TM gap above band 1 of a centred rectangular photonic crystal of round rods, with plane group c2mm

Light in the plane of an infinite crystal obeys −∇²E = (2πν)² εE, for the field perpendicular to the plane, where ν is 1 over the vacuum wavelength. The cell is spanned by perpendicular vectors of lengths 1 and 1.25, with the extra translation (1/2, 1/2). With centres in fractional coordinates, ε = 16 in a disc of radius 0.17 centred at (0, 0); and ε = 2 elsewhere. Bound max ν₁(k) and min ν₂(k) over the Brillouin zone.

Bounds, including that on |k|, are rounded outwards (lower ones down, upper ones up). So are the percentages that bound gap/midgap, which come from the printed bounds on ν.

Wave vectors are listed in the reciprocal basis, so exp(2πi G·r) is periodic for integers G = (h, j) with h + j even, and |G|² = h² + 0.64j². The discs fill f = 2×π×0.17²/1.25 ≈ 0.1453 of the cell. So ε has mean 4.034 and Fourier coefficients 14 × f F S, where F = 2J₁(x)/x at x = 2π|G| × radius, and S is the mean of exp(−2πi G·r) over the centres. These are the first few, with each entry calculated from unrounded values:

G | G² | x | F | S | coefficient
(1, 1) | 1.64 | 1.37 | 0.784 | 1 | 1.594
(0, 2) | 2.56 | 1.71 | 0.677 | 1 | 1.376
(2, 0) | 4 | 2.14 | 0.528 | 1 | 1.074
(2, 2) | 6.56 | 2.74 | 0.315 | 1 | 0.640
(1, 3) | 6.76 | 2.78 | 0.300 | 1 | 0.611
(3, 1) | 9.64 | 3.32 | 0.129 | 1 | 0.262
(0, 4) | 10.24 | 3.42 | 0.100 | 1 | 0.204

Write [g] for a function's matrix in the kept plane waves. Ritz's method, with [ε], gives upper bounds. By Cauchy–Schwarz, multiplication by a positive g is at least the operator that is [1/g]⁻¹ on those waves and 0 on the rest. Apply that to g = c − ε, with a constant c > 16. The omitted waves then decouple and see ε = c. So replacing [ε] by c − [1/g]⁻¹ gives lower bounds, so long as each omitted wave has |k + G|² ≥ cν².

For example, at k = (1/2, 1/2) keep the two waves with |k + G|² = 0.41, the next having 1.69. The better standing wave puts 0.1453 + 0.1138 of its square in the discs, so ν₁² ≤ 0.41/(0.2591×16 + 0.7409×2), or ν₁ ≤ 0.270. For ν = 0.232, c ≈ 31.40, and the replacement's larger eigenvalue is c − 1/(0.2591×0.064935 + 0.7409×0.034014) ≈ 7.605, at most |k|²/ν² ≈ 7.617. So ν₁ ≥ 0.232 there.

Symmetry and time reversal leave 1/4 of the zone, a quadrilateral with corners Γ = (0, 0), (0, 1), (41/50, 0) and (9/50, 1). There |k| ≤ 0.820, so c = (least omitted |G| − 0.820)²/0.57², rounded down, serves up to ν = 0.57. Where a coarse search puts the edges:

waves | next G² | c | ν₁ at (0, 1) | ν₂ at (1/2, 1/2) | time
17 | 9.64 | 16 | ≤ 0.287, no lower bound | ≤ 0.398, no lower bound | 5 ms
41 | 23.04 | 48.7 | [0.2824, 0.2860] | [0.3892, 0.3938] | 10 ms
131 | 66.56 | 165 | [0.28533, 0.28582] | [0.39275, 0.39341] | 43 ms
349 | 179.84 | 487 | [0.285688, 0.285785] | [0.39321, 0.39334] | 0.4 s

With 349 waves, the symmetry points and corners have:

k | vacuum ν² | ν₁ | ν₂
Γ | 0, 41/25 (×4) | [0.000, 0.001] | [0.535, 0.536]
(1/2, 1/2) | 0.41 (×2) | [0.249, 0.250] | [0.393, 0.394]
(0, 1) | 16/25 (×2) | [0.285, 0.286] | [0.453, 0.454]
(41/50, 0) | 0.67 (×3) | [0.283, 0.284] | [0.462, 0.463]

The quadratic form is convex in k. So on a triangle, the top Ritz value in the centre's lowest state is greatest at a corner, and bounds ν₁ from above. Five triangles give ν₁ ≤ 0.3378:

corners | its ν there
Γ, (0, 1), (9/50, 1) | 0.1464, 0.3311, 0.3378
Γ, (41/100, 0), (1/2, 1/2) | 0.0481, 0.1948, 0.2994
Γ, (1/2, 1/2), (9/100, 1/2) | 0.0477, 0.2996, 0.1949
(9/100, 1/2), (1/2, 1/2), (9/50, 1) | 0.2238, 0.2622, 0.3170
(41/100, 0), (41/50, 0), (1/2, 1/2) | 0.2225, 0.3154, 0.2631

For ν₂, take the lower-bound form, replace it by its tangent in k at the centre, and add a large penalty, of rank one, on its own lowest state there. The least eigenvalue is then at most ν₂², and concave in k, so it's least at a corner. Five triangles give ν₂ ≥ 0.3408:

corners | its ν there
Γ, (0, 1), (9/50, 1) | 0.3958, 0.4086, 0.4108
Γ, (1/4, 1/4), (9/100, 1/2) | 0.5190, 0.4550, 0.4529
Γ, (41/50, 0), (1/2, 1/2) | 0.4456, 0.3986, 0.3408
(9/100, 1/2), (1/2, 1/2), (9/50, 1) | 0.4369, 0.3519, 0.4230
(1/4, 1/4), (1/2, 1/2), (9/100, 1/2) | 0.4530, 0.3494, 0.4530

Now bisect the worst cell repeatedly, each half keeping its parent's bound if that is better.

triangles | max ν₁ ≤ | min ν₂ ≥ | gap/midgap ≥ | time
2 + 2 | 0.3628 | 0.3223 | not proved | 0.2 s
5 + 5 | 0.3378 | 0.3408 | 0.8% | 0.6 s
20 + 20 | 0.2933 | 0.3847 | 26.9% | 2.5 s
80 + 80 | 0.2858 | 0.3932 | 31.6% | 9.7 s

So 0.2858 < ν < 0.3932 has no TM mode. Conversely ν₁ ≥ 0.285688 at (0, 1) and ν₂ ≤ 0.39334 at (1/2, 1/2), which encloses both edges and limits the ratio to 31.8%. Before rounding, the cutoff's uncertainty in those two levels makes up 93% of the enclosures' combined width. Those two Ritz states hold 91% and 37% of their electric energy where ε = 16.

TE modes fill this gap: band 1 runs from 0 at Γ to above 0.469 at (41/50, 0).

With 143 waves and other sizes:

radius | max ν₁ | min ν₂
0.14 | [0.314, 0.316] | [0.422, 0.424]
0.16 | [0.294, 0.295] | [0.403, 0.405]
0.18 | [0.277, 0.278] | [0.380, 0.382]
0.2 | [0.263, 0.265] | [0.356, 0.358]

Raising ε anywhere lowers every frequency, so 0.316 < ν < 0.356 stays free of TM modes even if each radius errs independently by up to 0.03.